Ising model on the lattice of corner-sharing octahedra, with J₁, J₂′, J₃ and J₄′

The infinite lattice of corner-sharing octahedra consists of the integer points (x, y, z) with exactly one odd coordinate, with metric R² = x² + y² + z². Each site has a spin σ = ±1, and H = Σ J σᵢσⱼ, counting each pair once, with couplings labelled by symmetry class.

class | R² | example | pairs per site
1 | 2 | (1,0,0) to (0,1,0) | 4
2′ | 4 | (−1,0,0) to (1,0,0), ends share 4 class-1 neighbours | 1
3 | 6 | (2,1,0) to (0,0,1) | 8
4′ | 8 | (0,0,1) to (2,2,1), no site at its midpoint | 2

Bound the ground-state energy per site, E₀, for (J₁, J₂′, J₃, J₄′) = (8, 6, 2, 5), (4, 1, −1, 1), (3, 1, −1, −1), (3, −1, −1, 1) and (3, 3, 3, 2).

With spatial averages C = ⟨σᵢσⱼ⟩, the energy per site is E = 4J₁C₁ + J₂′C₂′ + 8J₃C₃ + 2J₄′C₄′. An inequality that holds in every state of a small cluster can be averaged over all the cluster's symmetry images. That makes it a linear constraint on these moments in any configuration, periodic or not. Below, a, b, c, … are the values on a cluster's sites, in order, and brackets give the classes of their pairs. Each step adds a constraint that the last optimum violates, and minimizes E again. The steps were picked from a wider search, with the final certificate known.

For (8, 6, 2, 5), E = 32C₁ + 6C₂′ + 16C₃ + 10C₄′. Term by term, E ≥ −64 at the moments (C₁, C₂′, C₃, C₄′) = (−1, −1, −1, −1).
On the equilateral triangle a (1,0,0), b (0,1,0), c (0,0,1) [all pairs in class 1], ⟨(a+b+c)²⟩ = 3 + 6C₁ ≥ 1, as the sum is odd, so L₁ = 1 + 3C₁ ≥ 0. It was −2 at the last optimum; now linear programming gives E ≥ −128/3 at (−1/3, −1, −1, −1).
On the right triangle a (1,0,0), b (0,0,1), c (2,2,1) [ab in class 1; ac in 3; bc in 4′], (a+b+c)² ≥ 1 gives L₂ = 1 + C₁ + C₃ + C₄′ ≥ 0. It was −4/3; now E ≥ −88/3 at (−1/3, −1, −1, 1/3).
On (1,2,0), (0,0,1), (2,1,2) [all pairs in class 3], (a+b+c)² ≥ 1 gives L₃ = 1 + 3C₃ ≥ 0. It was −2; now E ≥ −76/3 at (−1/3, −1, −1/3, −1/3).
On (−1,0,0), (1,0,0), (0,1,0) [ac, bc in 1; ab in 2′], (a+b+c)² ≥ 1 gives L₄ = 1 + 2C₁ + C₂′ ≥ 0. It was −2/3; now E ≥ −64/3 at (−1/3, −1/3, −1/3, −1/3).
On a (1,0,0), b (0,1,0), c (0,0,1), d (2,2,1), e (2,1,2) [ab, ac, bc, de in 1; ad, ae, bd, ce in 3; be, cd in 4′], ⟨(a+b+c+d+e)²⟩ = 5 + 8C₁ + 8C₃ + 4C₄′ ≥ 1, so L₅ = 1 + 2C₁ + 2C₃ + C₄′ ≥ 0. It was −2/3; now E ≥ −52/3 at (−1/3, −1/3, 1/3, −1).
On a (0,−1,0), b (−1,0,0), c (1,0,0), d (0,1,0), e (0,0,1) [ab, ac, ae, bd, be, cd, ce, de in 1; ad, bc in 2′], ⟨(a+b+c+d+e)²⟩ = 5 + 16C₁ + 4C₂′ ≥ 1, so L₆ = 1 + 4C₁ + C₂′ ≥ 0. It was −2/3; now E ≥ −16 at (0, −1, 0, −1).
The certificate is E + 16 = 8L₅ + 4L₆ + 2(1 + C₂′) + 2(1 + C₄′), in which no term is negative. From above, a search of periodic cells suggests σ = −1 only at (3,0,0), (0,1,0), (0,0,1), (2,0,1), (1,0,2), (0,1,2), with periods (2,2,2), (2,−2,2), (−2,2,2) (12-site cell). Per cell 24 of 48, 12 of 12, 48 of 96 and 24 of 24 pairs are antiparallel, which matches the optimum, so E₀ = −16.
Relative to the ordering energy (a uniformly random configuration’s energy minus this one’s), 16, the gap went 300%, 167%, 83%, 58%, 33%, 8.3%, 0, and dropping one constraint reopens it to 13% (L₅) or 8.3% (L₆). The simpler choice of σ = −1 only at (0,1,0), (0,0,1), (0,0,3), with periods (2,0,0), (0,2,2), (0,2,−2) (6-site cell) has moments (−1/3, 1/3, −1/3, 1/3), so the certificate's nonzero terms are 1 + C₂′ = 4/3 and 1 + C₄′ = 4/3, and it lies 2·(4/3) + 2·(4/3) = 16/3 above the lower bound.

For (4, 1, −1, 1), E = 16C₁ + C₂′ − 8C₃ + 2C₄′. With L₁ to L₆, E ≥ −15 at (−1/3, 1/3, 1, −1).
On (2,1,0), (1,2,0), (0,0,1) [ab in 1; ac, bc in 3], (a+b−c)² ≥ 1 gives L₇ = 1 + C₁ − 2C₃ ≥ 0. It was −4/3; now E ≥ −29/3 at (−1/3, 1/3, 1/3, −1).
The certificate is E + 29/3 = (8/3)L₁ + L₆ + 4L₇ + 2(1 + C₄′). Take σ = −1 only at (0,1,0), (0,3,0), (0,0,1), (1,0,2), (1,2,2), (0,2,3), with periods (2,0,0), (0,4,0), (0,0,4) (12-site cell). Per cell 32 of 48, 4 of 12, 32 of 96 and 24 of 24 pairs are antiparallel, which matches the optimum, so E₀ = −29/3.
Relative to the ordering energy, 29/3, the gap went 55%, 0, and dropping one constraint reopens it to 3.4% (L₁), 6.9% (L₆) or 55% (L₇). For general couplings the multipliers are (4J₁ − 4J₂′ + 4J₃)/3 on L₁, J₂′ on L₆, −4J₃ on L₇ and 2J₄′ on (1 + C₄′). Varying J₃ alone, the proof holds for −3 ≤ J₃ ≤ 0.

For (3, 1, −1, −1), E = 12C₁ + C₂′ − 8C₃ − 2C₄′. With L₁ to L₇, E ≥ −25/3 at (−1/3, 1/3, 1/3, 1).
On the sites of L₂, (a+b−c)² ≥ 1 gives L₈ = 1 + C₁ − C₃ − C₄′ ≥ 0. It was −2/3; now E ≥ −7 at (−1/3, 1/3, 1/3, 1/3).
On the sites of L₅, ⟨(a+b+c−d−e)²⟩ = 5 + 8C₁ − 8C₃ − 4C₄′ ≥ 1, so L₉ = 1 + 2C₁ − 2C₃ − C₄′ ≥ 0. It was −2/3; now E ≥ −17/3 at (−1/3, 1/3, 1/3, −1/3).
The certificate is E + 17/3 = (2/3)L₁ + L₆ + 2L₇ + 2L₉. Take σ = −1 only where 2x + z ≡ 0, 1 mod 4 (6-site cell). Per cell 16 of 24, 2 of 6, 16 of 48 and 8 of 12 pairs are antiparallel, which matches the optimum, so E₀ = −17/3.
Relative to the ordering energy, 17/3, the gap went 47%, 24%, 0, and dropping one constraint reopens it to 5.9% (L₁), 12% (L₆), 24% (L₇) or 24% (L₉). As C₃ = 1/3 + (1/6)L₁ − (1/2)L₇, any configuration within ε of E₀ has 1/3 − (1/4)ε ≤ C₃ ≤ 1/3 + (1/4)ε.

For (3, −1, −1, 1), E = 12C₁ − C₂′ − 8C₃ + 2C₄′. With L₁ to L₉, E ≥ −29/3 at (−1/3, 1, 1/3, −1).
The certificate is E + 29/3 = (8/3)L₁ + 4L₇ + (1 − C₂′) + 2(1 + C₄′). Take σ = −1 only at (0,1,0), (0,3,0), (0,0,1), (1,0,2), (1,2,2), (0,0,3), with periods (2,0,0), (0,4,0), (0,0,4) (12-site cell). Per cell 32 of 48, 0 of 12, 32 of 96 and 24 of 24 pairs are antiparallel, which matches the optimum, so E₀ = −29/3.
Relative to the ordering energy, 29/3, dropping one constraint reopens the gap to 3.4% (L₁) or 28% (L₇). For general couplings the multipliers are (4J₁ + 4J₃)/3 on L₁, −4J₃ on L₇, −J₂′ on (1 − C₂′) and 2J₄′ on (1 + C₄′). Varying J₃ alone, the proof holds for −3 ≤ J₃ ≤ 0.

For (3, 3, 3, 2), E = 12C₁ + 3C₂′ + 24C₃ + 4C₄′. With L₁ to L₉, E ≥ −37/3 at (0, −1, −1/3, −1/3).
On (−1,0,0), (1,0,0), (0,2,1) [ab in 2′; ac, bc in 3], (a+b+c)² ≥ 1 gives L₁₀ = 1 + C₂′ + 2C₃ ≥ 0. It was −2/3; now E ≥ −11 at (−1/6, −1/3, −1/3, 0).
On a (2,0,−1), b (0,−1,0), c (1,0,0), d (0,1,0), e (2,0,1) [ac, bc, cd, ce in 1; ae, bd in 2′; ab, ad, be, de in 3], ⟨(a+b+c+d+e)²⟩ = 5 + 8C₁ + 4C₂′ + 8C₃ ≥ 1, so L₁₁ = 1 + 2C₁ + C₂′ + 2C₃ ≥ 0. It was −1/3; now E ≥ −31/3 at (0, −1/3, −1/3, −1/3).
On a cluster of 18 sites, optimized weights (not listed), checked on all 2¹⁸ states, give L₁₂ = 18 + 23C₁ + 8C₂′ + 43C₃ + 8C₄′ ≥ 0. It was −5/3; now E ≥ −269/27 at (−5/27, 1/27, −1/3, 1/27).
The certificate is E + 269/27 = (68/27)L₃ + (20/9)L₅ + (11/9)L₁₁ + (2/9)L₁₂. Take σ = −1 only at (0,1,0), (0,0,1), (0,0,3), with periods (2,0,0), (0,2,2), (0,2,−2) (6-site cell). Per cell 16 of 24, 2 of 6, 32 of 48 and 4 of 12 pairs are antiparallel, and the moments are (−1/3, 1/3, −1/3, 1/3), so −269/27 ≤ E₀ ≤ −29/3. The gap, (2/9)·(4/3) = 8/27, comes from L₁₂ = 4/3. The search did not close it.
Relative to the ordering energy, 29/3, the gap went 28%, 14%, 6.9%, 3.1%, and dropping one constraint widens it to 27% (L₃), 12% (L₅), 4.4% (L₁₁) or 6.9% (L₁₂). The simpler choice of σ = −1 only where x ≡ 1 mod 2 (3-site cell) has moments (−1/3, 1, −1/3, 1), so the certificate's nonzero terms are L₅ = 2/3, L₁₁ = 2/3 and L₁₂ = 12, and it lies (20/9)·(2/3) + (11/9)·(2/3) + (2/9)·12 = 134/27 above the lower bound.

The searches whose results were kept took 2 s.